Stark shift of singlet ClSnBr at 1 kV/cm

Treat singlet ClSnBr as a rigid rotor with principal axes a, b and c, ignoring nuclear spin. Its calculated dipole (B3LYP/def2-TZVPPD) is 0.97 D along the a axis and 3.17 D along the b axis. With no angular momentum about the field, a state is a function of the field's direction n = (x, y, z) in the frame (a, b, c). In GHz, with its rounded rotational constants, a coupling of 0.5034 per D·kV/cm and L = −i n×∇ on the unit sphere,

H = 4.07 L_x² + 1.23 L_y² + 0.945 L_z² − 0.49x − 1.6y.

Bound its lowest eigenvalue E, and how well 1 kV/cm orients the dipole. All claims are about this model, not about experiment.

Bounds, including derived ones and any figure marked "at least", are rounded outwards (lower ones down, upper ones up), and the field term's minimum is rounded down. Gaps and percentages come from the printed bounds.

The field term alone gives E ≥ −1.67335. To use the kinetic energy, take Barta's bound E ≥ min Hψ/ψ with ψ = exp(k·n). The linear part of this local energy is (2.175k_x − 0.49)x + (5.015k_y − 1.6)y, when k_z = 0, and the rest is −4.07(n×k)_x² − 1.23(n×k)_y² − 0.945(n×k)_z². Cancelling the linear part, with k ≈ (0.225, 0.319, 0), proves E ≥ −0.477. The better choice k = (0.17, 0.27, 0) has

Hψ/ψ ≈ −0.1203x − 0.246y − 0.0689x² + 0.0868xy − 0.0273y² − 0.3323z².

Add 0.333(x² + y² + z² − 1), which is zero, and complete the squares:

0.2641(x + 0.1642y − 0.2277)² + 0.2986(y − 0.3788)² + 0.00075z² − 0.3895.

Done in exact fractions, this gives E ≥ −0.390.

From above, k = (0.21, 0.31, 0) has |⟨n⟩| = coth 2|k| − 1/(2|k|) = 0.2407614, with |k| = 0.3744329, and energy (0.2407614/0.3744329)(1.0875·0.21² + 2.5075·0.31² − 0.49·0.21 − 1.6·0.31). Hence E ≤ −0.19931.

For a convergent ladder, keep the spherical harmonics up to J, and within the rest replace the field term by its minimum, about −1.67335. That lowers H and leaves only shell J + 1 coupled; higher shells lie above 0.945(J + 2)(J + 3) − 1.67335. At J = 0 the coupled levels solve E = −0.49²/[3(0.502 − E)] − 1.6²/[3(3.342 − E)], the rest of shell 1 lies at 3.627, and the bound is the least of all these.

J | lower | Ritz (upper) | gap/|E| | time
0 | −0.33 | 0 | 165% | 6 ms
1 | −0.2008 | −0.1974 | 1.7% | 4 ms
2 | −0.200220 | −0.200207 | 0.0065% | 5 ms
3 | −0.20021790 | −0.20021788 | 1.0×10⁻⁵% | 5 ms

So the exponentials miss E by 95% from below and 0.45% from above, and the ladder passes them at J = 0 and J = 2. Second-order perturbation theory, −(0.49²/2.175 + 1.6²/5.015)/3 = −0.20695, is too low by at least 0.0067. Harmonic libration about the field, with quanta 1.778 and 3.579, gives half their sum less 1.67335, or 1.0052, too high by at least 1.2. Taken alone, the dipole along a gives [−0.036353, −0.036352] and the dipole along b gives [−0.16648, −0.16647]; their sum is too low by at least 0.0026.

E is concave in the field, and its slope against the relative field is −√(0.49² + 1.6²)⟨cos⟩, for the angle between dipole and field. At 0.99 and 1.01 kV/cm it is at least −0.196356 and −0.204115, against at most −0.200217 midway. So (−0.196356 + 0.200217)/0.01 ≤ √(0.49² + 1.6²)⟨cos⟩ ≤ (−0.200217 + 0.204115)/0.01, and for singlet ClSnBr ⟨cos⟩ lies in [0.2307, 0.2330]. The last Ritz state has ⟨n⟩ = (0.136, 0.201, 0), uncertified, for a dipole along (0.293, 0.956, 0). The next eigenvalue of this H, 2.175 above E without a field, lies in [2.119102, 2.119104] by the last row's matrices, which is 2.31931 to 2.31933 above it.

Gaps and ratios use the printed bounds unless stated. Intermediate decimals and uncertified values are each rounded from full precision, but the libration estimate uses the printed ones. The comparisons with E use the table's best bounds, which are tighter than the worked exponentials'.